Torsional levels of methyl propionate

Let φ be the O(terminal)–C–C–C dihedral angle of methyl propionate (SMILES CCC(=O)OC), with the dihedral O–C–O–C near 0°. In cm⁻¹, on 2π-periodic functions,

H = −(d/dφ)F(d/dφ) + V, F = 1.05 − 0.14 cos φ + 0.08 cos 2φ,
V = 231 − 161 cos φ − 13 cos 2φ − 56 cos 3φ − cos 4φ.

V was fitted to MP2/def2-TZVP energies along a relaxed scan (rms error 4 cm⁻¹), and F to the inverse reduced moment of inertia; the rounded numbers define H. Let E₀ < E₁ < … be the levels whose states are even in φ. Bound the ground level E₀ and the spacings above it, and find what they prove about the shape of methyl propionate. All claims are about this model, not about experiment.

Bounds, including derived ones, the tabulated min U and any figure marked "at least", are rounded outwards (lower ones down, upper ones up). Percentages come from the printed numbers.

Between 0° and 180°, V peaks at 85° (243.3) and 180° (434.0). The well at 0° has V = 0.000 and V″ = 733.000, so its harmonic quantum is √(2·0.990000·733.000) = 38.096 and its harmonic ground level 19.048. The well at 98° has V = 242.275 and V″ = 138.347, so its harmonic quantum is √(2·0.991420·138.347) = 16.563 and its harmonic ground level 250.557.

For any S(φ), Barta's inequality with exp S gives E₀ ≥ min U, where U = V − (FS′)′ − FS′². A cosine series S makes U a polynomial in cos φ, whose minimum is checked by Sturm's theorem.

S = 15.29 cos φ gives U ≈ 112.94 − 137.37 cos φ + 98.24 cos 2φ − 62.35 cos 3φ + 3.68 cos 4φ, with the minima 15.14 at 0° and 15.25 at 97°.

S = 14.893 cos φ + 0.958 cos 2φ gives a U with the minima 18.5297 at 9° and 18.5353 at 72°.

S = 13.671395 cos φ + 1.5372625 cos 2φ − 0.1210147 cos 3φ gives a U with the minima 18.543991 at 7° and 18.543994 at 22°.

cosines in S | best min U found | distance to the upper bound 18.544020, relative to the zero-point energy 18.5 | time
1 | 15.1 | 19% | 90 ms
2 | 18.529 | 0.081% | 100 ms
3 | 18.543991 | 0.00016% | 200 ms

Excited levels need another argument. Keep cos mφ for m ≤ M. Within the omitted waves H ≥ 0.93m², and only the first 4 of them couple back, so a finite matrix bounds every level from below. That floor passes E₅ only from m ≈ √(253.3/0.93) = 16.5. The upper ends are Ritz values, and the results after this table use M = 28.

M | E₀ | E₅ | time
8 | [13.1, 19.4] | [133, 284] | 10 ms
12 | [18.521, 18.558] | [206, 262] | 10 ms
16 | [18.54396, 18.54408] | [244.9, 254.2] | 10 ms
20 | [18.544019, 18.544020] | [253.321, 253.354] | 20 ms
24 | [18.544019, 18.544020] | [253.341731, 253.341773] | 20 ms
28 | [18.544019, 18.544020] | [253.341749, 253.341750] | 30 ms

In this table Barta's bound with 3 cosines is passed at M = 20. The lowest harmonic level, 19.048, is too high by at least 0.50.

With E₁ in [88.9998, 88.9999], the spacing E₁ − E₀ is 70.455 to 70.456. The same truncation works in the other sector, where the bounds are subtracted before rounding. Among sin mφ, the lowest level is 36.216 to 36.217 above E₀. E₀ is about 224.8 below the lowest peak, at 85°.

Which levels belong to the well at 98°? A Ritz vector's residual, over the certified distance to the neighbouring levels, bounds the error in any probability (Davis–Kahan), here by 0.0003. The weights from 85° to 180°, with its symmetric images, are:

level | energy | weight
E₀ | [18.544019, 18.544020] | ≤ 0.001
E₁ | [88.9998, 88.9999] | ≤ 0.001
E₂ | [150.9995, 150.9996] | ≤ 0.001
E₃ | [202.8727, 202.8728] | ≤ 0.001
E₄ | [239.8884, 239.8885] | [0.093, 0.095]
E₅ | [253.341749, 253.341750] | [0.686, 0.688]

So E₅ is the first of these levels to lie mostly in that range. But it is above the well's rim, 243.3, so it is not a separate conformer.

Gaps and ratios use the printed bounds unless stated. Intermediate decimals and uncertified values are each rounded from full precision, but the harmonic levels use the printed ones.